Choosing moments to bound the energy of an eight-site piece of the square lattice in the extended Hubbard model

The sites, with one orbital each, lie on a square grid:

 1   2
     3   4   5
 6   7
     8

The seven nearest-neighbour bonds are 1–2–3–4–5, 6–7–8 and 3–7. The Hamiltonian is H = −t Σ hᵢⱼ + U Σ nᵢ↑nᵢ↓ + V Σ (nᵢ − 1)(nⱼ − 1), where hᵢⱼ = Σσ (c†ᵢσ cⱼσ + h.c.) hops along a bond. Here t = 1, U = 4 and V = 1 on the bonds, so energies are in units of t.

E₀ is the lowest energy of this finite lattice model with six electrons. Which of 10 families of constraints raise a lower bound on it most?

Bounds are rounded outwards (lower ones down, upper ones up), and in the table of candidates, shares between 1.5% and 2% are rounded down. Unless stated otherwise, gaps and percentages come from the printed numbers.

The one-electron levels are ±2.101, ±1.259, ±1 and 0 (twice), so six free electrons close a shell below a gap of 1.000, at a total of −8.72. With the interaction, the best determinant found, which breaks spin symmetry with |n↑ − n↓| up to 0.65, gives E₀ ≤ −5.4929, and a Lanczos vector of spin 0 over 3136 determinants gives E₀ ≤ −6.3457. Their difference, 0.8528, serves as the correlation energy.

A ground state makes the matrix ⟨A†B⟩ positive semidefinite for A, B in any list of operators, and has ⟨A†(Σnᵢ − 6)⟩ = 0, so the least ⟨H⟩ under these conditions is a lower bound. The first list has 1, cᵢσ, nᵢ, nᵢ↑nᵢ↓, cᵢ↑cᵢ↓, the spins Sᵢ and their adjoints. Averaging over spin rotations and the four permutations of the sites that preserve H leaves 105 unknown moments, and the bound is −9.1648. No state has the optimal moments found. They make site 7 empty, single and double with probabilities p₀ = 0.127, p₁ = 0.873 and p₂ = 0.000, for which Cauchy–Schwarz limits √(⟨h₃₇⟩² + ⟨h₆₇⟩² + ⟨h₇₈⟩²) to √(8p₁)(√p₀ + √p₂) = 0.94, yet they have √(0.762² + 1.285² + 1.285²) = 1.97.

At site 3 the equations of motion are
  [c₃↑, H] = −c₂↑ − c₄↑ − c₇↑ + 4n₃↓c₃↑ + φc₃↑,
  [n₃↓c₃↑, H] = 4n₃↓c₃↑ + φn₃↓c₃↑ − (n₃↓c₂↑ − S⁻₃c₂↓ + c†₂↓c₃↑c₃↓) − (n₃↓c₄↑ − S⁻₃c₄↓ + c†₄↓c₃↑c₃↓) − (n₃↓c₇↑ − S⁻₃c₇↓ + c†₇↓c₃↑c₃↓),
where φ = (n₂ − 1) + (n₄ − 1) + (n₇ − 1) is the potential of the other sites.
They suggest some of these 10 candidates, each taken together with adjoints, spin-rotated images and i ↔ j:
- Hubbard operators: nᵢ↓cᵢ↑ on the 8 sites
- bond hops: c†ᵢσ cⱼσ′ on the 7 bonds
- bond pairs: cᵢσ cⱼσ′ on the 7 bonds
- spin-dressed electrons: Sᶻᵢcⱼ↑ + S⁻ᵢcⱼ↓ on the 7 bonds
- pair-dressed holes: c†ⱼ↓cᵢ↑cᵢ↓ on the 7 bonds
- spin twists: Sᵢ×Sⱼ on the 7 bonds
- assisted hops: Σσ (nᵢ,−σ − ½)c†ᵢσ cⱼσ on the 7 bonds
- distant spin dressings: Sᶻᵢcₖ↑ + S⁻ᵢcₖ↓ on the 8 pairs i, k two bonds apart
- distant hops: c†ᵢσ cₖσ′ on the 8 pairs i, k two bonds apart
- three-site operators: the spin-½ parts of c†cc, one factor per site, on the 8 connected triples

Each round tries every candidate left. The table gives the share of the remaining gap that it closes, and the best is kept. A row ends when its family is kept. We stop after six rounds. Figures for sets whose bounds aren't printed use unrounded values.

candidate | round 1 | round 2 | round 3 | round 4 | round 5 | round 6
Hubbard operators | 52% | 20% | 7% | 1.7% | 1.6% | 2%
bond hops | 76%
bond pairs | 39% | 23% | 20% | 8% | 9%
spin-dressed electrons | 0% | 13% | 1% | 3% | 1% | 2%
pair-dressed holes | 42% | 11% | 7% | 1% | 1.9% | <0.1%
spin twists | 0% | 0.3% | 1% | 8%
assisted hops | 38% | 35% | 52%
distant spin dressings | 0% | 1.7% | 0.2% | <0.1% | 0% | <0.1%
distant hops | 7% | 38%
three-site operators | 1% | 12% | 2% | 1% | 0.2% | 0.3%

round | added | moments | largest block | seconds for the kept set | E₀ ≥ | gap/correlation energy
1 | bond hops | 199 | 18 | 0.07 | −7.0214 | 79%
2 | distant hops | 345 | 26 | 0.2 | −6.7670 | 49%
3 | assisted hops | 612 | 42 | 0.3 | −6.5499 | 24%
4 | spin twists | 643 | 42 | 0.4 | −6.5327 | 22%
5 | bond pairs | 656 | 42 | 0.3 | −6.5168 | 20%
6 | Hubbard operators | 664 | 42 | 0.4 | −6.5129 | 20%

The spin-dressed electrons work together with the bond hops: they raise the bound by under 0.001 in round 1, but by 0.091 in round 2. Once the bond hops are in, the gain from Hubbard operators falls from 1.461 to 0.132. Leaving one family out of the final set multiplies its gap by 4.7 (bond hops), 1.61 (distant hops), 1.80 (assisted hops), 1.11 (spin twists), 1.10 (bond pairs) and 1.02 (Hubbard operators).

Here are some uncertified moments of the optima found, beside the symmetry-averaged trial state's.

moment | round 1 | round 2 | round 6 | trial state
⟨n₁⟩ | 0.723 | 0.728 | 0.760 | 0.772
⟨n₂⟩ | 0.826 | 0.849 | 0.863 | 0.903
⟨n₃⟩ | 0.759 | 0.761 | 0.738 | 0.694
⟨n₆⟩ | 0.613 | 0.588 | 0.544 | 0.505
⟨n₇⟩ | 0.918 | 0.910 | 0.928 | 0.947
⟨n₁↑n₁↓⟩ | 0.023 | 0.025 | 0.038 | 0.042
⟨n₂↑n₂↓⟩ | 0.075 | 0.079 | 0.109 | 0.126
⟨n₃↑n₃↓⟩ | 0.052 | 0.056 | 0.076 | 0.074
⟨n₆↑n₆↓⟩ | 0.011 | 0.008 | 0.012 | 0.012
⟨n₇↑n₇↓⟩ | 0.138 | 0.146 | 0.167 | 0.180
⟨h₁₂⟩ | 1.289 | 1.292 | 1.322 | 1.391
⟨h₂₃⟩ | 1.002 | 0.978 | 1.027 | 1.002
⟨h₃₇⟩ | 0.834 | 0.741 | 0.732 | 0.646
⟨h₆₇⟩ | 1.219 | 1.191 | 1.200 | 1.237

The mean occupations per one-electron orbital, each rounded on its own, are:

level | round 1 | round 2 | round 6 | trial state
−2.101 | 1.992 | 1.869 | 1.921 | 1.913
−1.259 | 1.928 | 1.894 | 1.842 | 1.854
−1.000 | 1.628 | 1.655 | 1.732 | 1.805
0.000 | 0.120 | 0.167 | 0.155 | 0.115
1.000 | 0.010 | 0.176 | 0.112 | 0.105
1.259 | 0.058 | 0.028 | 0.030 | 0.059
2.101 | 0.144 | 0.044 | 0.052 | 0.035

With the multipliers checked in interval arithmetic, the families kept give −6.5129 ≤ E₀ ≤ −6.3457. For other values of V, here is the bracket with the first list and Hubbard operators, and the share of it that one more family closes.

V | 0 | 0.5 | 2 | 4
E₀ ≤ | −5.755 | −5.985 | −7.965 | −17.894
E₀ ≥ | −6.397 | −6.961 | −10.046 | −19.096
bond hops | 28% | 49% | 79% | 95%
bond pairs | 0% | 16% | 7% | 17%
spin-dressed electrons | 77% | 37% | 7% | 11%
pair-dressed holes | 24% | 12% | 4% | 10%
spin twists | 0% | 0% | 0% | 0%
assisted hops | 38% | 34% | 16% | 44%
distant spin dressings | 31% | 16% | 2% | 1%
distant hops | 0% | 3% | 11% | 19%
three-site operators | 14% | 7% | 3% | 21%